The Ising ferromagnet in a field on the kagome lattice with second neighbours, from its Lee–Yang zeros

The infinite kagome lattice with second neighbours has sites A, B and C in each cell (r₁,r₂). The bonds are A–B, A–B(−1,0), A–B(0,−1), A–B(−1,1), A–C, A–C(−1,0), A–C(0,−1), A–C(1,−1), B–C, B–C(1,0), B–C(0,−1), B–C(1,−1) and their translates, where a bare letter means cell 0. Relative to all spins up, each bond of unlike spins has weight u = e^(−2βJ) = 4/5, and each down spin z = e^(−2βh) = 1/2. Bound p = lim (ln Z)/N per site.

Bounds, including that on the zeros' angle, are rounded outwards (lower ones down, upper ones up). Gaps come from the printed numbers.

By Lee and Yang all zeros lie at z = e^(iθ), so p is the mean of g(x) = ½ ln(1/4 + (1/2)x) over x = 2 − 2cos θ in [0, 4], and g's derivatives alternate in sign. The cluster expansion p = Σ bₖzᵏ gives cₖ = ⟨cos kθ⟩ = −k bₖ, and then ⟨x⟩ = 2 − 2c₁, ⟨x²⟩ = 6 − 8c₁ + 2c₂, and so on.

A cell has three sites of coordination 8, twelve bonds, ten triangles and 30 four-rings. Expanding the density of down spins on Weitz's tree of self-avoiding walks gives:
b₁ = u⁸, so c₁ ≈ −0.1678
b₂ = 4u¹⁴ − (9/2)u¹⁶, so c₂ ≈ −0.09852
b₃ = (10/3)u¹⁸ + 18u²⁰ − 54u²² + 33u²⁴, so c₃ ≈ −0.07489
b₄ = 8u²² + 30u²⁴ + 32u²⁶ − 470u²⁸ + 696u³⁰ − (1185/4)u³², so c₄ ≈ −0.06078
b₅ = 3u²⁴ + 16u²⁶ + 89u²⁸ + 70u³⁰ − 477u³² − 2854u³⁴ + 9257u³⁶ − 9080u³⁸ + (14881/5)u⁴⁰, so c₅ ≈ −0.05047
b₆ = (1/3)u²⁴ + 18u²⁸ + (178/3)u³⁰ + 163u³² + 424u³⁴ − (4406/3)u³⁶ − 5880u³⁸ − 6615u⁴⁰ + (267680/3)u⁴² − 164176u⁴⁴ + 120374u⁴⁶ − (192755/6)u⁴⁸, so c₆ ≈ −0.04093

For k = 0, 1, …, the moments mₖ = ⟨xᵏ⟩ begin 1, 912322/390625, then about 7.14514, 24.0007, 84.3502, 304.446. The means of (4 − x)xᵏ begin 650178/390625, then about 2.19703, 4.57984, 11.6528, 32.9553. These means, and the rules and series below, use the unrounded cₖ.

A Gauss, Radau or Lobatto rule replaces the spectrum by a few weighted nodes with the same moments up to order K, fixing none, one or both ends of x's range as nodes. The others are the roots of a polynomial that is orthogonal under the weight which vanishes at those ends. The rule integrates a Hermite interpolant of g, whose remainder has one sign, so rules with a node at 0 give lower bounds and the others upper bounds.
K = 1: Lobatto gives 0.4161 g(0) + 0.58389 g(4) ≈ −0.2884 + 0.2367, so p ≥ −0.052.
   Gauss gives g(2.336), so p ≤ 0.175.
K = 2: Radau gives 0.23658 g(0) + 0.76342 g(3.0593) ≈ −0.164 + 0.220, so p ≥ 0.056.
   Radau gives 0.6211 g(1.320) + 0.3789 g(4) ≈ −0.029 + 0.154, so p ≤ 0.125.
K = 3: Lobatto gives 0.1526 g(0) + 0.55024 g(2.085) + 0.29713 g(4) ≈ −0.106 + 0.071 + 0.120, so p ≥ 0.085.
   Gauss, from the roots of x² − 4.3262x + 2.9589, gives 0.4343 g(0.8516) + 0.5657 g(3.475) ≈ −0.0851 + 0.1943, so p ≤ 0.110.
K = 4: Radau, from the roots of x² − 5.1012x + 5.3299, gives 0.10524 g(0) + 0.42278 g(1.4663) + 0.47198 g(3.635) ≈ −0.07295 − 0.00359 + 0.17141, so p ≥ 0.0948.
   Radau, from the roots of x² − 3.338176x + 1.654743, gives 0.3257 g(0.6056) + 0.4411 g(2.733) + 0.2332 g(4) ≈ −0.0965 + 0.1059 + 0.0946, so p ≤ 0.1040.

Gaps are relative to the last row's midpoint, p ≈ 0.101.
K | p ≥ | p ≤ | gap/p
5 | 0.0984 | 0.1021 | 3.7%
6 | 0.0997 | 0.1013 | 1.6%
These rules and 6 exact moments took 0.8 s. Up to K = 1 the lower rules don't beat the trivial p ≥ 0. The cluster expansion begins with about 0.08389 + 0.01231 + 0.003120 + 0.0009497 ≈ 0.1003. Over a range of z, until the bounds grow wide, K = 6 gives:
z | p ≥ | p ≤
1/10 | 0.017296 | 0.017297
1/4 | 0.045474 | 0.045489
1/2 | 0.0997 | 0.1013
3/4 | 0.158 | 0.179

The magnetization is M = ⟨(3/4)/(1/4 + (1/2)x)⟩. That function's derivatives have the opposite signs, so the K = 6 rules swap sides and give 0.745 ≤ M ≤ 0.765. The lowest node of the upper rule for p, x = 0.370, proves that zeros come within 0.619 radians of z = 1.